Young-diagram inequalities for the SU(3) ladder with columnar dimerization

For each n ∈ ℤ, the sites aₙ, bₙ, cₙ and dₙ have three states (colours), P swaps two sites, and

H = Σₙ [4 [P(aₙ, cₙ) + P(bₙ, dₙ)] + P(cₙ, aₙ₊₁) + P(dₙ, bₙ₊₁) + 2 [P(aₙ, bₙ) + P(cₙ, dₙ)]].

Bound the ground-state energy per cell, e, in exact rationals.

Bounds and percentage ranges are rounded outwards (lower ends down, upper ends up). The gap and percentages come from the printed bounds.

Averaged over n, let x = ⟨P(aₙ, cₙ) + P(bₙ, dₙ)⟩/2, y = ⟨P(cₙ, aₙ₊₁) + P(dₙ, bₙ₊₁)⟩/2 and z = ⟨P(aₙ, bₙ) + P(cₙ, dₙ)⟩/2, so that e = 8x + 2y + 4z. A block here is two groups of sites, with one coupling inside each and one between them. The sum P(A) of all swaps in a group equals Σ(column − row) over the boxes of its Young diagram, which has at most three rows and is written by row lengths. The swaps across are P(A; B) = P(A ∪ B) − P(A) − P(B), and α⊗β → γ gives the diagrams of A, B and A ∪ B. A block's lowest level, averaged over its images under the lattice's symmetries, is a linear inequality on the means, and a linear program combines these.

Single bonds give x ≥ −1, y ≥ −1 and z ≥ −1, so e ≥ −8 − 2 − 4 = −14. Such blocks of three gain nothing in x, y and z alone.

Blocks of four sites:
- P(a₁, d₁; b₁, c₁) is least for [11]⊗[2] → [211], at −2 + 1 − 1 = −2, tied with [2]⊗[11] → [211] and [2]⊗[2] → [22], so x + z ≥ −1 (the last optimum had −2).
Then e = 4x + 4(x + z) + 2y ≥ −4 − 4 − 2 = −10. An optimal point is x = −1, y = −1, z = 0. Such blocks of five or six gain nothing in x, y and z alone.

Bring in the uncoupled p = ⟨P(aₙ, aₙ₊₁) + P(bₙ, bₙ₊₁) + P(cₙ, cₙ₊₁) + P(dₙ, dₙ₊₁)⟩/4, which must cancel in the end:
- 2P(a₁, a₂; c₁) − P(a₁, a₂) is least for [11]⊗[1] → [111], at 2(−3 + 1) − (−1) = −3, tied with [2]⊗[1] → [21], so 2x + 2y − p ≥ −3.
- P(a₁, c₂; c₁, a₂) is least for [11]⊗[2] → [211], at −2 + 1 − 1 = −2, tied with [2]⊗[11] → [211] and [2]⊗[2] → [22], so x + p ≥ −1.
Then e = x + (2x + 2y − p) + 4(x + z) + (x + p) ≥ −1 − 3 − 4 − 1 = −9. An optimal point is x = −1, y = −1/2, z = 0, p = 0.

All two-group blocks of up to six among seven consecutive sites (ordered a₁, b₁, c₁, d₁, a₂, …), with 11 unknowns, stay at −9. The uncoupled p was picked with hindsight, by trying subsets of the means in this program's certificate.

From above, take products of antisymmetrized blocks. A swap is −1 inside one, and between blocks its mean is the chance of equal colours. Periods of 1, 2 and 3 cells were searched.
- Single sites, repeated every cell: give colour 1 to a₁, d₁ and colour 2 to b₁, c₁. Then x = 0, y = 0 and z = 0, so e ≤ 0.
- Pairs, repeated every two cells: antisymmetrize a₁c₁ in colours {1, 2}, b₁d₁ in colours {1, 3}, a₂c₂ in colours {1, 3} and b₂d₂ in colours {1, 2}. Then x = −1, y = 1/4 and z = 1/4, so e ≤ −13/2 = −6.5.
- Up to three sites: nothing lower was found.

Numerically, weighted clusters of 9 sites certify e ≥ −7.998 (0.4 s for the best cluster tried), and a matrix-product state of bond dimension 32 certifies e ≤ −7.631 (5 s). The gap between the rational bounds −9 and −13/2 is 2.50, about 20% of the best upper bound's depth below the infinite-temperature energy of 14/3. By the numerical bounds, the rational lower bound's own error is 40 to 55% of that gap.

The matrix-product state has x = −0.9505, y = 0.0083, z = −0.0110 and p = 0.2432 (uncertified). Its excess over −9, which includes its own error, is the sum of each inequality's slack times its multiplier:

inequality | slack | multiplier | product
x ≥ −1 | 0.0495 | 1 | 0.0495
2x + 2y − p ≥ −3 | 0.8724 | 1 | 0.8724
x + z ≥ −1 | 0.0385 | 4 | 0.1540
x + p ≥ −1 | 0.2927 | 1 | 0.2927

These products, from the rounded means, add up to 1.3686.

With coupling J on the z bonds, e = 8x + 2y + 2Jz. Keep to coupled pairs. Other blocks then matter too:
- P(c₁, b₂; d₁, a₂) is least for [11]⊗[2] → [211], at −2 + 1 − 1 = −2, tied with [2]⊗[11] → [211] and [2]⊗[2] → [22], so y + z ≥ −1.

J | optimal x, y, z | e ≥
0 to 5 | −1, −1, 0 | −10
5 to 16 | 0, 0, −1 | −2J